H in an anisotropic trap, odd in z: a lower bound from the local energy, built term by term

An electron moves at distance r from a charge 1 fixed at the origin, and at distance ρ from the z axis. A harmonic trap centred on the origin has frequency 0.6 along z and 0.2 across. E is the lowest level with angular momentum 0 about the z axis that is odd in z. In atomic units
  H = −∇²/2 + V, with V = −1/r + ρ²/50 + 9z²/50.
A large variational calculation gives E ≈ 0.593264 (computed). The task is to prove a lower bound without a basis set.

The configurations are 0 ≤ ρ ≤ r, and V = −1/r + 9r²/50 − 4ρ²/25. The lowest state is unique and has no nodes beyond those that its symmetry forces, so it is χ times a function of r and ρ, where χ = z. As ∇²χ = 0, ∇²(χf) = χΔf, where Δf = ∇²f + 2∇χ·∇f/χ. Then
  |∇r|² = 1, |∇ρ|² = 1, ∇r·∇ρ = ρ/r, Δr = 4/r, Δρ = 1/ρ.

The local energy of φ = χ exp(−S) is
  W = Hφ/φ = V + ΔS/2 − |∇S|²/2.
For any state ψ of this form, integration by parts gives ⟨ψ|H − W|ψ⟩ = ∫|∇ψ − ψ∇φ/φ|²/2 ≥ 0, so E ≥ inf W (Barta's inequality). Here S must be finite inside the region. It may have cusps, but no kink across a surface, which would add a delta function to W. W is concave in the coefficients of S, so optimizing them is a convex problem with one constraint for each configuration, and only a few constraints are active. Adding a multiple of f to S changes W at the rate Δf/2 − ∇S·∇f. It can raise the best bound by at most its coefficient times the sum of these rates, weighted by the active constraints' Lagrange multipliers. Limits are for ε → 0⁺. Where W diverges, the constraint is that its leading coefficient is not negative, and the rates are those of that coefficient. The rates use the printed coefficients. Multipliers and optimized values are only computed. The multipliers add up to 1, apart from those where W diverges, and negligible ones are left out. “Proved” means that W ≥ the bound, with its denominators cleared, was verified rigorously for all configurations by Bernstein subdivision. Proved bounds are rounded down, and the gaps and their percentages come from the bounds and E as printed.

Start with S = αr, for which
  W = (2α − 1)/r − α²/2 + 9r²/50 − 4ρ²/25.
With α = 0.8, E ≥ 0.04 is proved, which leaves a gap of 0.55 to the computed E.
At the optimum, the active constraint is:
  (1) r = 2.5, ρ = 2.5 (perpendicular to the axis): W = −α²/2 + 4α/5 − 11/40, multiplier 1
Constraint (1) lies on r = ρ, where
  W = (2α − 1)/ρ − α²/2 + ρ²/50.

Each new term comes from a scan of simple ones, with constants sized from the variational wave function. Every candidate in turn is added, with all the coefficients roughly optimized, and one is picked by how much of the gap it closes, with a penalty for a long Δf. The other candidates shown are sampled afterwards, favouring those that gain, but leaving out any that beat it or nearly tie. Pairs of the candidates shown are tried too, though some may be skipped. A pair is kept only if it looks clearly better than those tried that include the term picked and have no tiny coefficient. The search also tries dropping a term that it added earlier, or changing any constant in it. These tries are reported only when they are adopted.

Round 1. About 80 candidates are tried for a term βf, including these:
  f = ρ²/(10 + ρ²), Δf = 4/(10 + ρ²) − 12ρ²/(10 + ρ²)² + 8ρ⁴/(10 + ρ²)³.
  f = (r² − ρ²)²/r², Δf = 2 + 16ρ²/r² − 18ρ⁴/r⁴.
  f = r(r² − ρ²)/(0.5 + r), Δf = 4(7r² − 4ρ² + 18r³ − 6rρ² + 12r⁴)/(r(1 + 2r)³).
  f = ρ²/(20 + r²), Δf = 4/(20 + r²) − 18ρ²/(20 + r²)² + 8r²ρ²/(20 + r²)³.
With all the coefficients optimized again:
  f | rate at (1) | best β | bound
  ρ²/(10 + ρ²) | −0.13 | −1.7 | 0.24
  (r² − ρ²)²/r² | 0 | no gain (meaning under about 1% of what is left to gain)
  r(r² − ρ²)/(0.5 + r) | 2.5 | 0.19 | 0.51
  ρ²/(20 + r²) | −0.11 | −2.8 | 0.36
Keep r(r² − ρ²)/(0.5 + r), so that S = αr + βr(r² − ρ²)/(0.5 + r).
With β = 0.2 and α = 0.7, E ≥ 0.506 is proved, which leaves a gap of 0.087.
At the optimum, the active constraints are:
  (1) r = 1.74, ρ = 0.06 (at 2° to the axis): multiplier 0.69
  (2) r = 1.85, ρ = 1.85 (perpendicular to the axis): multiplier 0.31

Round 2. About 80 candidates are tried for a term γf, including these:
  f = ρ⁶/r⁵, Δf = 36ρ⁴/r⁵ − 50ρ⁶/r⁷.
  f = r²/(5 + r), Δf = 10/(5 + r) − 8r/(5 + r)² + 2r²/(5 + r)³.
  f = ρ²/(5 + ρ), Δf = 4/(5 + ρ) − 5ρ/(5 + ρ)² + 2ρ²/(5 + ρ)³.
  f = r², Δf = 10.
  f = ρ², Δf = 4.
With all the coefficients optimized again:
  f | rates at (1), (2) | weighted sum | best γ | bound
  ρ⁶/r⁵ | 0.000015, −4.5 | −1.4 | −0.0031 | 0.511
  r²/(5 + r) | 0.014, 0.26 | 0.090 | 0.55 | 0.548
  ρ²/(5 + ρ) | 0.39, −0.12 | 0.23 | 0.37 | 0.547
  r² | 0.48, 2.4 | 1.1 | 0.069 | 0.572
  ρ² | 2.0, −0.59 | 1.2 | 0.067 | 0.559
Keep r², so that S = αr + βr(r² − ρ²)/(0.5 + r) + γr².
With γ = 0.07, β = 0.184 and α = 0.531, E ≥ 0.571 is proved, which leaves a gap of 0.022.
At the optimum, the active constraints are:
  (1) r = 2.16, ρ = 0.04 (at 1° to the axis): multiplier 0.44
  (2) r = 2.6, ρ = 2.6 (perpendicular to the axis): multiplier 0.42
  (3) r = 0.68, ρ = 0.68 (perpendicular to the axis): multiplier 0.14

Round 3. About 80 candidates are tried for a term δf, including these:
  f = ρ²/(1 + ρ²), Δf = −4(ρ² − 1)/(1 + ρ²)³.
  f = ρ³/r, Δf = 9ρ/r − 8ρ³/r³.
  f = ρ⁶/r⁵.
  f = ρ²/(3 + ρ²), Δf = −12(ρ² − 3)/(3 + ρ²)³.
  f = ρ, Δf = 1/ρ. It makes εW → δ/2 at r = 2 + ε, ρ = ε, so δ ≥ 0.
  f = ρ².
With all the coefficients optimized again:
  f | rates at (1), (2), (3) | weighted sum | best δ | bound
  ρ²/(1 + ρ²) | 2.0, −0.10, −0.054 | 0.83 | 0.0057 | 0.5734
  ρ³/r | 0.083, −4.2, −0.35 | −1.8 | −0.0072 | 0.5790
  ρ⁶/r⁵ | 0.00000098, −3.6, −11 | −3.1 | −0.0050 | 0.5805
  ρ²/(3 + ρ²) | 0.66, −0.17, 0.15 | 0.24 | 0.021 | 0.5745
  ρ | 12, −0.70, 0.11 | 5.0 | 0.0065 | 0.5728
  ρ² | 2.00, −2.65, 1.15 | −0.072 | −0.023 | 0.5725
Keep ρ⁶/r⁵, so that S = αr + βr(r² − ρ²)/(0.5 + r) + γr² + δρ⁶/r⁵.
With δ = −0.005, γ = 0.073, β = 0.1815 and α = 0.52, E ≥ 0.5803 is proved, which leaves a gap of 0.013.
At the optimum, the active constraints are:
  (1) r = 2.02, ρ = 1.61 (at 53° to the axis): multiplier 0.55
  (2) r = 2.1, ρ = 0 (along the axis): multiplier 0.29
  (3) r = 3.5, ρ = 3.5 (perpendicular to the axis): multiplier 0.11
  (4) r = 0.35, ρ = 0.29 (at 56° to the axis): multiplier 0.05
Constraint (2) lies on ρ = 0, where
  W = (2α − 1)/r + 5γ + 9r²/50 + 7βr/(0.5 + r) − 5βr²/(0.5 + r)² + βr³/(0.5 + r)³ − (α + 2γr + 3βr²/(0.5 + r) − βr³/(0.5 + r)²)²/2.

Round 4. About 80 candidates are tried for a term ηf, including these:
  f = r(r² − ρ²)/(5 + r), Δf = 14r/(5 + r) − 8ρ²/(r(5 + r)) − 10r²/(5 + r)² + 10ρ²/(5 + r)² + 2r³/(5 + r)³ − 2rρ²/(5 + r)³.
  f = ln(20 + r²), Δf = 10/(20 + r²) − 4r²/(20 + r²)².
  f = ln(5 + r²), Δf = 10/(5 + r²) − 4r²/(5 + r²)².
  f = rρ²/(2 + r), Δf = 4r/(2 + r) + 8ρ²/(r(2 + r)) − 10ρ²/(2 + r)² + 2rρ²/(2 + r)³.
  f = ρ⁴/(0.5 + r)², Δf = 16ρ²/(0.5 + r)² − 24ρ⁴/(r(0.5 + r)³) + 6ρ⁴/(0.5 + r)⁴.
  f = ln(0.5 + r), Δf = 4/(r(0.5 + r)) − 1/(0.5 + r)².
  f = ρ⁴/(2 + r)², Δf = 16ρ²/(2 + r)² − 24ρ⁴/(r(2 + r)³) + 6ρ⁴/(2 + r)⁴.
With all the coefficients optimized again:
  f | rates at (1), (2), (3), (4) | weighted sum | best η | bound
  r(r² − ρ²)/(5 + r) | 0.38, −0.86, 1.2, 0.26 | 0.10 | 0.033 | 0.5821
  ln(20 + r²) | 0.018, −0.068, −0.091, 0.23 | −0.0083 | −0.24 | 0.5820
  ln(5 + r²) | −0.015, −0.24, −0.21, 0.89 | −0.056 | −0.061 | 0.5826
  rρ²/(2 + r) | 0.153, 1.02, −3.35, 0.574 | 0.040 | 0.0077 | 0.5807
  ρ⁴/(0.5 + r)² | 0.41, 0, −6.3, 0.53 | −0.44 | −0.0026 | 0.5812
  ln(0.5 + r) | −0.10, −0.29, −0.14, 5.3 | 0.11 | 0.048 | 0.5825
  ρ⁴/(2 + r)² | 0.28, 0, −3.3, 0.096 | −0.20 | −0.0041 | 0.5810
Keep ln(5 + r²), so that S = αr + βr(r² − ρ²)/(0.5 + r) + γr² + δρ⁶/r⁵ + η ln(5 + r²).
With η = −0.06, δ = −0.006, γ = 0.0766, β = 0.182 and α = 0.531, E ≥ 0.5824 is proved, which leaves a gap of 0.011.
At the optimum, the active constraints are:
  (1) r = 1.74, ρ = 1.34 (at 50° to the axis): multiplier 0.43
  (2) r = 2.16, ρ = 0.03 (at 1° to the axis): multiplier 0.33
  (3) r = 0.82, ρ = 0.68 (at 56° to the axis): multiplier 0.12
  (4) r = 4.3, ρ = 4.3 (perpendicular to the axis): multiplier 0.12

Round 5. About 70 candidates are tried for a term ζf, including these:
  f = ρ⁴/(20 + r²), Δf = 16ρ²/(20 + r²) − 26ρ⁴/(20 + r²)² + 8r²ρ⁴/(20 + r²)³.
  f = r/(1 + ρ²), Δf = 4/(r(1 + ρ²)) − 4r/(1 + ρ²)² − 4ρ²/(r(1 + ρ²)²) + 8rρ²/(1 + ρ²)³.
  f = ρ⁴/(5 + r)⁴, Δf = 16ρ²/(5 + r)⁴ − 48ρ⁴/(r(5 + r)⁵) + 20ρ⁴/(5 + r)⁶.
  f = r/(10 + ρ²), Δf = 4/(r(10 + ρ²)) − 4r/(10 + ρ²)² − 4ρ²/(r(10 + ρ²)²) + 8rρ²/(10 + ρ²)³.
With all the coefficients optimized again:
  f | rates at (1), (2), (3), (4) | weighted sum | best ζ | bound
  ρ⁴/(20 + r²) | 0.32, 0.00029, 0.14, −6.0 | −0.57 | −0.0085 | 0.5860
  r/(1 + ρ²) | 0.28, −4.9, 0.65, 0.075 | −1.4 | −0.0022 | 0.5838
  ρ⁴/(5 + r)⁴ | 0.0022, 0.0000027, 0.0018, −0.029 | −0.0023 | −1.5 | 0.5847
  r/(10 + ρ²) | 0.00137, −0.104, 0.147, 0.0210 | −0.014 | −0.45 | 0.5865
Keep r/(10 + ρ²), so that S = αr + βr(r² − ρ²)/(0.5 + r) + γr² + δρ⁶/r⁵ + η ln(5 + r²) + ζr/(10 + ρ²).
With ζ = −0.4, η = −0.14, δ = −0.004, γ = 0.072, β = 0.19 and α = 0.6, E ≥ 0.5861 is proved, which leaves a gap of 0.0072.

In all, S = 0.6r + 0.19r(r² − ρ²)/(0.5 + r) + 0.072r² − 0.004ρ⁶/r⁵ − 0.14 ln(5 + r²) − 0.4r/(10 + ρ²)
gives E ≥ 0.5861. The gap is 1.3% of the first one. Optimized, all the terms give 0.5865, and leaving out one that was added earlier would give:
  without r(r² − ρ²)/(0.5 + r): 0.395
  without r²: 0.573
  without ρ⁶/r⁵: 0.5822
  without ln(5 + r²): 0.5819